Testing a local energy checked on a grid for a Morse-like well

(a) A particle on the line has H = −d²/dx² + V with V = (1/4)e^(−3x) − 16e^(−x) (ħ²/2m = 1). E₀ is its lowest energy. Put y = e^(−x) > 0, so that y′ = −y and V = y³/4 − 16y. Let C be the least value of Hξ/ξ at y = 1, 2 and 3, where ξ > 0 has −ξ′/ξ = 6 − 2y. Prove or refute the claim E₀ ≥ C.
(b) As in (a), with V = 4e^(−3x) − 16e^(−x) (which becomes 4y³ − 16y) and −ξ′/ξ = 4 − 4y.
(c) As in (a), with V = 9e^(−3x) − 16e^(−x) (which becomes 9y³ − 16y) and −ξ′/ξ = 5 − 5y.

Bounds are rounded outwards (lower ones down, upper ones up). Gaps and percentages come from the rounded numbers as printed.

(a) The local energy is y³/4 − 16y + 2y − (4y² − 24y + 36) = y³/4 − 4y² + 10y − 36, with the values
  y = 1: 1/4 − 4 + 10 − 36 = −119/4
  y = 2: 2 − 16 + 20 − 36 = −30
  y = 3: 27/4 − 36 + 30 − 36 = −141/4
so C = −141/4 = −35.25. But at y = 5 it is 125/4 − 100 + 50 − 36 = −219/4, which is lower, so Barta's inequality with ξ does not give C.

Take ψ = φ = y^(17/2) e^(−2y), so that ψ′/φ = 2y − 17/2. Averaging over the normalized φ², ⟨yⁿ⁺¹⟩/⟨yⁿ⟩ = (n + 17)/4, so ⟨y⟩ = 17/4, ⟨y²⟩ = 153/8 and ⟨y³⟩ = 2907/32. Then
  kinetic = ⟨4y² − 34y + 289/4⟩ = 153/2 − 289/2 + 289/4 = 17/4
  potential = ⟨y³/4 − 16y⟩ = 2907/128 − 68 = −5797/128
and E₀ ≤ 17/4 − 5797/128 = −5253/128 < −41.039. That is less than C, so the claim is false.

A valid lower bound. For real W(x), integrating ‖ψ′ + Wψ‖² by parts gives H = A†A + U, with A = d/dx + W and U = V + W′ − W². As A†A ≥ 0, E₀ ≥ inf U, and a number lies under U if the difference can be written with no negative term. With W = by + a, U = y³/4 − b²y² − (2ab + b + 16)y − a², and inf U is largest near a = 6.52 and b = −1.52. For W = 13/2 − 3y/2,
  W′ = 3y/2 and W² = 9y²/4 − 39y/2 + 169/4
  U = y³/4 − 9y²/4 + 5y − 169/4
  U + 171/4 = y³/4 − 9y²/4 + 5y + 1/2 = (1/4)y(y − 23/5)² + (1/20)(y − 29/10)² + 159/2000 ≥ 0
so E₀ ≥ −171/4 = −42.75.

So −42.750 ≤ E₀ ≤ −41.039, a gap of 21% of the zero-point energy (8.19). Numerically (uncertified) E₀ ≈ −41.0770. On the same scale the lower bound misses it by 20%, and the upper by 0.46%. C = −35.25 lies above the numerical E₀ by 71% of that scale.

(b) The local energy is 4y³ − 16y + 4y − (16y² − 32y + 16) = 4y³ − 16y² + 20y − 16, with the values
  y = 1: 4 − 16 + 20 − 16 = −8
  y = 2: 32 − 64 + 40 − 16 = −8
  y = 3: 108 − 144 + 60 − 16 = 8
so C = −8. But as y → 0 it tends to −16, which is lower, so Barta's inequality with ξ does not give C.

Take ψ = φ = y⁴ e^(−4y), so that ψ′/φ = 4y − 4. Averaging over the normalized φ², ⟨yⁿ⁺¹⟩/⟨yⁿ⟩ = (n + 8)/8, so ⟨y⟩ = 1, ⟨y²⟩ = 9/8 and ⟨y³⟩ = 45/32. Then
  kinetic = ⟨16y² − 32y + 16⟩ = 18 − 32 + 16 = 2
  potential = ⟨4y³ − 16y⟩ = 45/8 − 16 = −83/8
and E₀ ≤ 2 − 83/8 = −67/8 < −8.37. That is less than C, so the claim is false.

A valid lower bound. With W = by + a, U = 4y³ − b²y² − (2ab + b + 16)y − a², and inf U is largest near a = 3.01 and b = −3.04. For W = 3 − 3y,
  W′ = 3y and W² = 9y² − 18y + 9
  U = 4y³ − 9y² + 5y − 9
  U + 55/6 = 4y³ − 9y² + 5y + 1/6 = 4y(y − 7/6)² + (1/3)(y − 2/3)² + 1/54 ≥ 0
so E₀ ≥ −55/6 > −9.17.

So −9.17 ≤ E₀ ≤ −8.37, a gap of 21% of the zero-point energy (3.90). Numerically (uncertified) E₀ ≈ −8.421. On the same scale the lower bound misses it by 19%, and the upper by 1.3%. C = −8 lies above the numerical E₀ by 11% of that scale.

(c) The local energy is 9y³ − 16y + 5y − (25y² − 50y + 25) = 9y³ − 25y² + 39y − 25, with the values
  y = 1: 9 − 25 + 39 − 25 = −2
  y = 2: 72 − 100 + 78 − 25 = 25
  y = 3: 243 − 225 + 117 − 25 = 110
so C = −2. But as y → 0 it tends to −25, which is lower, so Barta's inequality with ξ does not give C.

Take ψ = φ = y³ e^(−5y), so that ψ′/φ = 5y − 3. Averaging over the normalized φ², ⟨yⁿ⁺¹⟩/⟨yⁿ⟩ = (n + 6)/10, so ⟨y⟩ = 3/5, ⟨y²⟩ = 21/50 and ⟨y³⟩ = 42/125. Then
  kinetic = ⟨25y² − 30y + 9⟩ = 21/2 − 18 + 9 = 3/2
  potential = ⟨9y³ − 16y⟩ = 378/125 − 48/5 = −822/125
and E₀ ≤ 3/2 − 822/125 = −1269/250 = −5.076. That is less than C, so the claim is false.

A valid lower bound. With W = by + a, U = 9y³ − b²y² − (2ab + b + 16)y − a², and inf U is largest near a = 2.37 and b = −3.72. For W = 7/3 − 11y/3,
  W′ = 11y/3 and W² = 121y²/9 − 154y/9 + 49/9
  U = 9y³ − 121y²/9 + 43y/9 − 49/9
  U + 57/10 = 9y³ − 121y²/9 + 43y/9 + 23/90 = 9y(y − 4/5)² + (43/45)(y − 221/430)² + 203/64500 ≥ 0
so E₀ ≥ −57/10 = −5.7.

So −5.700 ≤ E₀ ≤ −5.076, a gap of 20% of the zero-point energy (3.11). Numerically (uncertified) E₀ ≈ −5.1031. On the same scale the lower bound misses it by 19%, and the upper by 0.87%. C = −2 lies above the numerical E₀ by 99.8% of that scale.